Band minimum with anisotropic spin–orbit coupling, in a rectangular lattice with plane group p2mm

A spin-½ particle in the infinite plane has H = p² + 0.6 p₁σy − 0.3 p₂σx + V, where p₁ and p₂ are the components of −i∇ along ∇x and across it (on the side of ∇y), and

V = −0.6 C₁ + 0.4 C₂
C₁ = cos x
C₂ = cos 2x cos y

The coordinates are the phases bᵢ·r of the cell's reciprocal basis, so ∇² = ∂x² + 1.5∂y², with energies in units of ħ²b₁²/2m. Reciprocal vectors G = (h, j) have integer entries, and |G|² = h² + 1.5j². Bound its least energy E₁ over all Bloch vectors.

Bounds are rounded outwards (lower ones down, upper ones up), and squared distances are rounded up. Percentages come from the printed numbers.

Term by term, V ≥ v = −(0.6×1 + 0.4×1) = −1. First bound E₀, the least energy of p² + V, whose eigenfunction is positive and so fully symmetric.

function | t = p² | mean square
f₁ = 1 | 0 | 1
f₂ = cos x | 1 | 1/2
f₃ = cos x cos y | 2.5 | 1/4
f₄ = cos 2x | 4 | 1/2
f₅ = cos 2x cos y | 5.5 | 1/4
f₆ = cos 3x cos y | 10.5 | 1/4

C₁f₁ = f₂
C₂f₁ = f₅
Vf₁ = −0.6 f₂ + 0.4 f₅
C₁f₂ = (1/2) f₁ + (1/2) f₄
C₂f₂ = (1/2) f₃ + (1/2) f₆
Vf₂ = −0.3 f₁ + 0.2 f₃ − 0.3 f₄ + 0.2 f₆

Orthogonal to f₁ and f₂, p² + V ≥ t + v ≥ 1.5 − 1 = 0.5. So E = −0.169 is a lower bound if the Schur complement of p² + V − E on f₁ and f₂ is nonnegative. Each other function lowers that by at most the product of its couplings over t + v − E, which leaves [[a, b], [b, c]], with
a = 0.169 − 0.04/4.669 ≥ 0.1604
c = 0.5845 − 0.01/1.669 − 0.045/3.169 − 0.01/9.669 ≥ 0.5632
b = −0.3
As a > 0 and ac ≥ b², E₀ ≥ −0.169. From above, f₁ + u f₂ has energy (−0.6 u + 0.5 u²)/(1 + 0.5 u²), and u = 0.52 gives E₀ ≤ −0.155. More functions give −0.16637 ≤ E₀ ≤ −0.16636.

Without V the least energy is min [p² − 0.6 |p|] = −0.09, so E₁ ≥ −1.0900. Multiplying the minimizing spinor plane wave by that eigenfunction gives E₁ ≤ E₀ − 0.09 ≤ −0.2563. Completing squares, H = (p₁ + 0.3σy)² + (p₂ − 0.15σx)² − 0.1125 + V. A gauge field, even a matrix one, can't bring the kinetic energy below that of the spinor's modulus, so this diamagnetic inequality gives E₁ ≥ E₀ − 0.1125 ≥ −0.2789. Or give a share s of p² to the spin terms and the rest to V, and add the two parts' least energies. These rows include the best of s = 0.1, 0.2, …, 0.9:

s | spin part ≥ | lattice part ≥ | E₁ ≥
0.3 | −0.3000 | −0.2178 | −0.5178
0.5 | −0.1800 | −0.2713 | −0.4513
0.7 | −0.1286 | −0.3573 | −0.4859

V's symmetries, with the spin turned to match, and time reversal leave 1/4 of the zone, a quadrilateral with corners Γ = (0, 0), X = (1/2, 0), Y = (0, 1/2) and S = (1/2, 1/2). Keep 82 spinor waves, and use H ≥ p² − 0.6 |p| − 1 on the rest, with |p| ≥ |G| − max |k|, in a Schur complement at energy 0.7, to get a lower matrix. Cut the domain into cells, and let μ be the lower matrix's least eigenvalue at k, which is at most the lowest band there. For any point c, μ − |k − c|² is concave in k, so its least value at the corners bounds the whole cell. With rounded entries, eight triangles give E₁ ≥ −0.2663:

corners | μ there | c | squared distance to c | least difference
Γ, Y, (1/4, 1/4) | −0.2150, −0.0121, −0.2120 | (0.12, 0.12) | 0.0360, 0.2310, 0.0423 | −0.2543
Γ, (1/4, 0), (1/8, 1/8) | −0.2150, −0.2551, −0.2402 | (0.21, 0.03) | 0.0455, 0.0030, 0.0208 | −0.2610
(1/8, 1/8), (1/4, 0), (1/4, 1/4) | −0.2402, −0.2551, −0.2120 | (0.25, 0.07) | 0.0202, 0.0074, 0.0486 | −0.2625
(1/4, 0), (3/8, 1/8), (1/4, 1/4) | −0.2551, −0.2486, −0.2120 | (0.28, 0.07) | 0.0083, 0.0136, 0.0495 | −0.2634
(1/4, 0), X, (3/8, 1/8) | −0.2551, −0.2360, −0.2486 | (0.34, 0.03) | 0.0095, 0.0270, 0.0148 | −0.2646
(1/4, 1/4), Y, S | −0.2120, −0.0121, −0.0038 | (1/4, 1/4) | 0, 0.1563, 0.1563 | −0.2120
(1/4, 1/4), X, (1/2, 1/4) | −0.2120, −0.2360, −0.2093 | (0.39, 0.11) | 0.0490, 0.0303, 0.0415 | −0.2663
(1/4, 1/4), (1/2, 1/4), S | −0.2120, −0.2093, −0.0038 | (0.37, 0.25) | 0.0144, 0.0169, 0.1107 | −0.2264

Ritz's value at about (0.301, 0), found by the bisection below, gives E₁ ≤ −0.256448. The slack is the distance to the best upper bound, as a share of E₀ − E₁ ≈ 0.0901. Now bisect the worst cell repeatedly, each half keeping its parent's bound if that is better. Here the corner values and distances aren't rounded.

method | E₁ ≥ | slack | time
diamagnetic | −0.2789 | 25% | –
sharing, s = 0.5 | −0.4513 | 216% | –
two triangles | −0.3020 | 51% | 10 ms
eight triangles | −0.2640 | 8.4% | 78 ms
30 triangles | −0.25685 | 0.45% | 0.3 s
120 triangles | −0.256458 | 0.011% | 1.4 s

So −0.256458 ≤ E₁ ≤ −0.256448. At Γ the band is at least −0.2150, so the minimum isn't there. The spin terms gain between 1.00 and 1.01 times what they do without V. At other couplings:

spin–orbit terms times | E₀ − E₁ | without V | a near-best k
0.5 | [0.0225, 0.0226] | 0.0225 | (0.15, 0)
1 | [0.0900, 0.0901] | 0.0900 | (0.30, 0)
1.5 | [0.2166, 0.2168] | 0.2025 | (0.50, 0.11)